The saturation field of the spin-½ Heisenberg J₁–J₂–J₃ chain

Each site n ∈ ℤ has a spin Sₙ of length ½ (ħ = 1), and

H = H₀ − h Sᶻ_total, with H₀ = Σₙ [Sₙ·Sₙ₊₁ + 1.5 Sₙ·Sₙ₊₂ + 0.25 Sₙ·Sₙ₊₃].

Bracket h_sat, the least h at which the polarized state is a ground state.

Upper bounds are rounded up.

The polarized state has ⟨H₀⟩ = 1/4 + 1.5 × 1/4 + 0.25 × 1/4 = 0.6875 per site. A magnon (one spin lowered by a step) of momentum k costs h + T(k), with T(k) = −2.75 + cos k + 1.5 cos 2k + 0.25 cos 3k.

With u = cos k, h + T = h + u³ + 3u² + 0.25u − 4.25. This is h at k = 0 and h − 2.5 at k = π. Over all k, the largest root in h occurs at k ≈ 0.514π. Below it a magnon lowers the energy, so h_sat ≥ h₁ = (90 + 11√33)/36 ≈ 4.25528.

For each spin let ν = ½ − Sᶻ and β = S⁺. Then, summing the quadratic form over sites, H = const + β†(h + T)β + V, with

V = Σₙ [νₙνₙ₊₁ + 1.5 νₙνₙ₊₂ + 0.25 νₙνₙ₊₃].

Every part is nonnegative at h₁, so h_sat = h₁ exactly.

For comparison, H is the sum of the translates of

K = (1/3) (S₁·S₂ + S₂·S₃ + S₃·S₄) + (3/4) (S₁·S₃ + S₂·S₄) + (1/4) S₁·S₄ − h[(1/4) (Sᶻ₁ + Sᶻ₂ + Sᶻ₃ + Sᶻ₄)],

whose polarized state lies below all its states with 1, 2, 3 and 4 magnons beyond h ≈ 4.3333, 3.628, 1.444 and 0.000, so h_sat ≤ 4.334. Adding to K the best terms that cancel between translates gives 4.25529.

With coupling g on Sₙ·Sₙ₊₃, the cluster S₁…S₆ confirms each h₁ as h_sat to 0.00001:

g | h₁ | reached at
−0.25 | 19√57/36 ≈ 3.9846 | k ≈ 0.583π
0.125 | 4.1581 | k ≈ 0.534π
0.375 | (245 + 17√17)/72 ≈ 4.3763 | k ≈ 0.493π
0.5 | (135 + 16√3)/36 ≈ 4.5198 | k ≈ 0.475π
0.75 | 175/36 ≈ 4.8611 | cos k = 1/6
1 | (315 + 11√33)/72 ≈ 5.2526 | k ≈ 0.427π